Is there a gap in a qutrit chain with the moves 10 ↔ 20 and 11 ↔ 21?

Each site of an infinite chain has the states |0⟩, |1⟩, |2⟩, and H = Σhᵢ, where hᵢ acts on 2 consecutive sites as P₁ + P₂, with orthogonal projectors on
P₁: |10⟩ + |20⟩
P₂: |11⟩ − 3|21⟩
Bound Δ, the infimum of the positive spectrum over all finite defects and domain walls between zero-energy states.

All bounds are rounded outwards (lower ones down, upper ones up). The percentage width comes from the printed bounds.

The moves conserve the count N(1) + N(2). Up to period 3, the repeating patterns on which no term acts are 0 and 2.

Upper bounds. H maps a finite defect in such patterns only to other shapes and positions of it, and any positive level among these is at least Δ. A search of hundreds of defects for low levels gave these examples:
- …000 1 000… and …000 2 000… form a closed class, which stays in place. On it 2H = [[1,1], [1,1]]. Here there is 1 zero mode, and the next level is 1.
- …000 11 000…, …000 21 000…, …000 12 000… and …000 22 000… form a closed class, which stays in place. On it 10H = [[6,−3,5,0], [−3,14,0,5], [5,0,5,0], [0,5,0,5]]. Here there is 1 zero mode, and the next level is (2 − √2)/2 ≤ 0.2929.
- …000 11111 000… belongs to a closed class of 32 shapes, which stays in place. Here there is 1 zero mode, and the next level is at most 0.2590.

On 3 sites, h₁+h₂ splits the strings on which it acts into connected classes:
010 020 (and 5 more with this spectrum): [[1,1], [1,1]]/2, eigenvalues 0, 1
110 120 210 220: [[6,5,−3,0], [5,5,0,0], [−3,0,14,5], [0,0,5,5]]/10, characteristic polynomial x(x − 1)(2x² − 4x + 1), eigenvalues 0, (2 − √2)/2, 1, (2 + √2)/2
111 121 211 221: [[2,−3,−3,0], [−3,9,0,0], [−3,0,10,−3], [0,0,−3,9]]/10, characteristic polynomial x(x − 1)(10x² − 20x + 9), eigenvalues 0, (10 − √10)/10, 1, (10 + √10)/10

A short certificate, checked exactly, is M = {h₁,h₂} + ΣᵢΣ_P aᵢ(P) Pᵢ ≥ 0, where h = ΣP:
projector | a₁, a₂ | 1 − Σa
P₁ | 0.01, 0.8 | 0.19
P₂ | 0.65, 0.16 | 0.19
The anticommutators have total weight 1 at distance 1, as in H², and farther terms commute and have products ≥ 0. So the translates of M add up to at most H² − 0.19H, and Δ ≥ 0.19. On each class of connected states on which a term acts, M is
010 020: [[2,2], [2,2]]/5, eigenvalues 0, 4/5
011 021: [[2,−6], [−6,18]]/125, eigenvalues 0, 4/25
100 200 (and 2 more with this spectrum): [[1,1], [1,1]]/200, eigenvalues 0, 1/100
110 120 210 220: [[113,90,−99,−30], [90,80,−30,0], [−99,−30,377,170], [−30,0,170,80]]/200, characteristic polynomial x(5x − 4)(100x² − 245x + 1), eigenvalues 0, (49 − 3√265)/40, 4/5, (49 + 3√265)/40
111 121 211 221: [[101,−78,−255,90], [−78,144,90,0], [−255,90,781,−318], [90,0,−318,144]]/1000, characteristic polynomial x(25x − 4)(2500x² − 2525x + 9), eigenvalues 0, 0.00358, 4/25, 1.01
112 212: [[13,−39], [−39,117]]/200, eigenvalues 0, 13/20

Lower bounds. Let εₘ be the least nonzero level of m consecutive terms with open ends. Terms more than 1 apart commute, so their products are ≥ 0, and ‖h‖ ≤ 1. Squaring the block and adding its translates, as Knabe did, then gives Δ ≥ (mεₘ − 1)/(m − 1). Gosset and Mozgunov's weights j(m + 1 − j) on the terms give (75/77)(ε₈ − 1/15) at m = 8. More flexibly, a semidefinite program makes Σᵢⱼhᵢhⱼ/(m − |i − j|) − γΣhᵢ/m + Y⊗1 − 1⊗Y ≥ 0 on the block, where Y acts on the excited states of m − 1 terms, within each class of strings that they connect. Over all translates Y cancels and only distant products are missing, so H² ≥ γH and Δ ≥ γ.
m | largest matrix | εₘ ≥ | in the class of | Knabe | Gosset–Mozgunov | unknowns in Y | γ | seconds
2 | 4 | 0.2928 | 110 | none | none | 2 | 0.209 | 0.04
3 | 8 | 0.2635 | 1110 | none | none | 18 | 0.2571 | 0.1
4 | 16 | 0.2597 | 11110 | 0.0129 | 0.0710 | 116 | 0.25863 | 0.3
5 | 32 | 0.2589 | 111110 | 0.0736 | 0.126 | 660 | 0.25876 | 0.8
6 | 64 | 0.2588 | 1111110 | 0.110 | 0.157 | 3542 | 0.25877 | 15
7 | 128 | 0.2587 | 11111110 | 0.135 | 0.175 | – | not run | 0.4
8 | 256 | 0.2587 | 111111110 | 0.1528 | 0.187 | – | not run | 2

What mattered at m = 5. Each version of that inequality is limited by a worst block state (uncertified), whose products at distance 0, 1, … add up to about the best γ, in units of its energy. With Y = 0 it has <1, 1, 7, 50, 42% of its energy on successive terms, whereas Y forces equal shares.
version | % of its energy in the leading parts of h | products by distance | γ
Y = 0 | P₂: 58, P₁: 42 | 1.0000, −0.9399, 0.0193, 0.0005, ≈0 | 0.0798
no products beyond distance 1 | P₂: 60, P₁: 40 | 1.000, −0.778 | 0.222
full | P₂: 59, P₁: 41 | 1.000, −0.758, 0.016, 0.001, ≈0 | 0.25876

So 0.25877 ≤ Δ ≤ 0.2590, a width of 0.089% of the upper bound.